Is there a complete gap above band 1 of a hexagonal lattice with plane group p3m1?

An atom in the infinite continuum has H = −∇² + V with

V = 0.6 [cos x + cos y + cos(x − y)] − 0.5 [sin x − sin y − sin(x − y)].

The coordinates are the phases bᵢ·r of the cell's reciprocal basis, so ∇² = ∂x² + ∂x∂y + ∂y², with energies in units of ħ²b₁²/2m. Reciprocal vectors G = (h, j) have integer entries, and |G|² = h² + hj + j². Bound Δ = min E₂(k) − max E₁(k), over the whole Brillouin zone of the primitive cell.

Bounds are rounded outwards (lower ones down, upper ones up), and squared distances are rounded up. Percentages and bounds on Δ come from the printed numbers, unless marked “before rounding” or “by slope”.

Term by term V ≥ −(0.6×3 + 0.5×3) = −3.3, and subdividing the cell proves V ≥ v = −2.2. Treated as separate oscillators (uncertified), the wells give Δ ≈ 1.5.

well at (in units of π) | per primitive cell | V | curvatures κ | quanta √(2κ) | lowest level
(2/3, 4/3) | 1 | −2.20 | 1.10, 1.10 | 1.48, 1.48 | −0.72

Symmetry and time reversal leave 1/12 of the zone, a triangle with corners Γ = (0, 0), M = (1/2, 0) and K = (1/3, 1/3), where |k|² ≤ 1/3. Plane waves up to a cutoff give upper bounds. On the rest H(k) ≥ d(G) = (|G| − |k|max)² − 2.2. If every d exceeds 0.5, subtracting Σ V|G⟩⟨G|V/(d − 0.5) over them (Schur) gives a lower matrix, whose levels below 0.5 are lower bounds at every k. Where a coarse search puts the edges, the two matrices give:

G² up to | waves | least d | E₁ at K | E₂ at M
3 | 13 | (√4 − 0.577)² − 2.2 ≈ −0.2 | ≤ −0.78, no lower bound | ≤ 0.28, no lower bound
4 | 19 | (√7 − 0.577)² − 2.2 ≈ 2.1 | [−0.875, −0.842] | [0.161, 0.202]
13 | 55 | (√16 − 0.577)² − 2.2 ≈ 9.5 | [−0.85157, −0.85156] | [0.18787, 0.18789]

With 55 waves, the symmetry points and corners show that Δ ≤ 0.19 + 0.86 = 1.05:

k | levels for V = 0 | E₁ | E₂
Γ | 0, 1 (×6) | [−0.87, −0.86] | [0.37, 0.38]
M | 1/4 (×2) | [−0.86, −0.85] | [0.18, 0.19]
K | 1/3 (×3) | [−0.86, −0.85] | [0.19, 0.20]

In between, use that H(k) − |k|² is affine in k. Cut the domain into six cells and freeze the lowest state of each centre. Its energy is at least E₁ and convex in k, so the corners prove E₁ ≤ −0.82, as the worst cell keeps the better bound that the same test gave on a larger cell, from which it was cut:

corners | top Ritz value there | bound kept from a larger cell
Γ, (1/4, 0), (1/6, 1/6) | −0.83, −0.85, −0.84 | –
(1/6, 1/6), (1/3, 1/12), K | −0.84, −0.84, −0.81 | −0.82 on (1/6, 1/6), M, K
(1/4, 0), (1/3, 1/12), (1/6, 1/6) | −0.85, −0.84, −0.85 | –
(1/4, 0), M, (1/3, 1/12) | −0.84, −0.83, −0.85 | –
(1/3, 1/12), (5/12, 1/6), K | −0.83, −0.85, −0.83 | –
(1/3, 1/12), M, (5/12, 1/6) | −0.84, −0.84, −0.84 | –

For E₂, cut the domain afresh, and in each cell add to the lower matrix a large multiple of the projector on the centre's lowest state. That has rank one, so the least eigenvalue μ is still at most E₂. For any point c, μ − |k − c|² is concave in k, so its least value at the corners bounds the whole cell. With rounded entries this gives E₂ ≥ 0.16:

corners | μ there | c | squared distance to c | least difference
Γ, (1/4, 0), (1/6, 1/6) | 0.35, 0.25, 0.23 | (0.17, 0.16) | 0.09, 0.02, 0.01 | 0.22
(1/6, 1/6), (1/3, 1/12), K | 0.23, 0.20, 0.18 | (0.33, 0.25) | 0.05, 0.03, 0.01 | 0.17
(1/4, 0), (1/3, 1/12), (1/6, 1/6) | 0.25, 0.20, 0.24 | (1/3, 1/12) | 0.03, 0, 0.03 | 0.20
(1/4, 0), M, (1/3, 1/12) | 0.24, 0.17, 0.20 | M | 0.07, 0, 0.03 | 0.17
(1/3, 1/12), (5/12, 1/6), K | 0.19, 0.19, 0.18 | (0.33, 0.23) | 0.03, 0.01, 0.02 | 0.16
(1/3, 1/12), M, (5/12, 1/6) | 0.20, 0.18, 0.19 | (0.48, 0.04) | 0.02, 0.01, 0.02 | 0.17

Conversely, E₁ ≥ −0.85157 at K and E₂ ≤ 0.18789 at M, so Δ ≤ 1.03946. The slack is the distance to that, as a share of its size. Now bisect the worst cell repeatedly, each half keeping its parent's bound if that is better. Here the corner values and distances aren't rounded. For comparison, the last column uses only that √(E + 2.2) has slope at most 1 in k, with at least as many cells.

cells | max E₁ ≤ | min E₂ ≥ | Δ ≥ | slack | time | Δ ≥, by slope
1 + 1 | −0.74 | 0.11 | 0.85 | 18% | 8 ms | −0.81
6 + 6 | −0.822 | 0.171 | 0.993 | 4.5% | 52 ms | 0.15
24 + 24 | −0.8476 | 0.1877 | 1.0353 | 0.40% | 0.2 s | 0.64
100 + 24 | −0.85144 | 0.18776 | 1.03920 | 0.025% | 0.5 s | 0.85

So 1.03920 ≤ Δ ≤ 1.03946, and the gap is complete. Before rounding, the cutoff's uncertainty in the two levels behind the upper bound makes up 4.5% of this interval. Discarding the cells whose bounds rule them out puts the maximum within 0.21 of K and the minimum within 0.15 of M, up to symmetry. The oscillator estimate is about 1.4 times the gap.

The same proof at other depths gives:

V scaled by | max E₁ | min E₂ | Δ
0.25 | [0.11, 0.12] | [0.31, 0.32] | [0.19, 0.21]
0.5 | [−0.18, −0.17] | [0.32, 0.33] | [0.49, 0.51]
0.75 | [−0.50, −0.49] | [0.28, 0.29] | [0.77, 0.79]
1 | [−0.85157, −0.85144] | [0.18776, 0.18789] | [1.03920, 1.03946]